Two equal rooms joined by one door

The hard box 0 < x < 22, 0 < y < 9 has a thin hard wall at x = 11, open for 2 < y < 6. Bound the lowest levels of the continuum −∇².

Bounds, including those on the lowest level's shift, are rounded outwards (lower ones down, upper ones up). Gaps and the shift come from the printed numbers.

Without the wall, the first levels are 565π²/39204 = 0.1422 and 202π²/9801 = 0.203414. With the door shut, the first is 202π²/9801 = 0.203414. At energy E, the mode sin qy with q = mπ/9 has κ = √(q² − E), and with unit value at the wall and zero at both ends, its slope drops there by D = 2κ coth 11κ.

Weinstein's method lowers the levels by relaxing ψ = 0 on the wall to the single condition ∫gψ dy = 0. Take g = 1 on (0, 1.75), 10 on (1.75, 2), 12 on (6, 6.25) and 2 on (6.25, 9), so that G = ∫g sin qy dy = [1 + 9 cos(7q/4) − 10 cos(2q) + 12 cos(6q) − 10 cos(25q/4) − 2 cos(9q)]/q. At E = 0.178:

m | κ | D | G | G²/D ≤
1 | 0.236966i | −0.7997 | 7.012 | −61.48
2 | 0.55623 | 1.1125 | −3.2058 | 9.24
3 | 0.9584 | 1.917 | 7.6503 | 30.54
4 | 1.331 | 2.662 | 2.265 | 1.93
5 | 1.6936 | 3.387 | −0.972 | 0.28
6 | 2.0515 | 4.103 | −0.217 | 0.02
7 | 2.407 | 4.814 | 0.214 | 0.01
8 | 2.7605 | 5.521 | −5.312 | 5.12
9 | 3.113 | 6.226 | 1.366 | 0.30
10 | 3.465 | 6.930 | 1.160 | 0.20

The later terms add at most 10.39, for a total of at most −3.45. A negative total means that the constraint removes the one level below E, so λ₁ ≥ 0.178. From above, let ψ solve −∇²ψ = Eψ in each room. Across the door it is piecewise linear, with 0 at the ends and 2 at 2.5, 3 at 4 and 2 at 5.5. Its transform is F = [−4 sin(2q) + 10/3 sin(5q/2) + 4/3 sin(4q) + 10/3 sin(11q/2) − 4 sin(6q)]/q². At E = 0.183:

m | κ | D | F | F²D ≤
1 | 0.247291i | −1.1034 | 7.9084 | −69.00
2 | 0.5517 | 1.103 | 2.300 | 5.84
3 | 0.9558 | 1.912 | −4.2118 | 33.92
4 | 1.329 | 2.658 | −1.819 | 8.80
5 | 1.692 | 3.384 | 0.649 | 1.43
6 | 2.050 | 4.100 | −0.263 | 0.29
7 | 2.4057 | 4.811 | 0.334 | 0.54
8 | 2.7596 | 5.519 | 1.0265 | 5.82
10 | 3.4643 | 6.929 | −0.118 | 0.10
11 | 3.816 | 7.632 | 0.133 | 0.14

The modes that the table skips have F = 0. The later terms add at most 9.71, for a total of at most −2.41. This has the sign of ∫|∇ψ|² − Eψ², so λ₁ ≤ 0.183. With several functions of each kind the sums become matrices, whose negative eigenvalues count the levels. The first row below starts afresh, with a constant g on each piece of wall and a single hat function in each door, and later rows subdivide these, most finely near the wall's tips. Levels that the first row already fixes to within 0.05% are left out.

functions g, ψ | λ₁ | λ₃ | λ₅ | λ₁'s gap/shift | time
2, 1 | 0.172 to 0.187 | 0.345 to 0.384 | 0.5593 to 0.5675 | 67% | 0.1 s
8, 5 | 0.1802 to 0.1819 | 0.3640 to 0.3685 | 0.5625 to 0.5636 | 7.6% | 0.2 s
15, 11 | 0.18080 to 0.18119 | 0.3653 to 0.3665 | 0.5628 to 0.5631 | 1.7% | 0.3 s
30, 21 | 0.180963 to 0.181003 | 0.3658 to 0.3660 | 0.5629 to 0.5630 | 0.18% | 0.4 s

The shift of λ₁ from the shut room is 0.02241 to 0.02246, and the table divides by the first. This shift is also the splitting from the lowest odd state, since that ignores the door.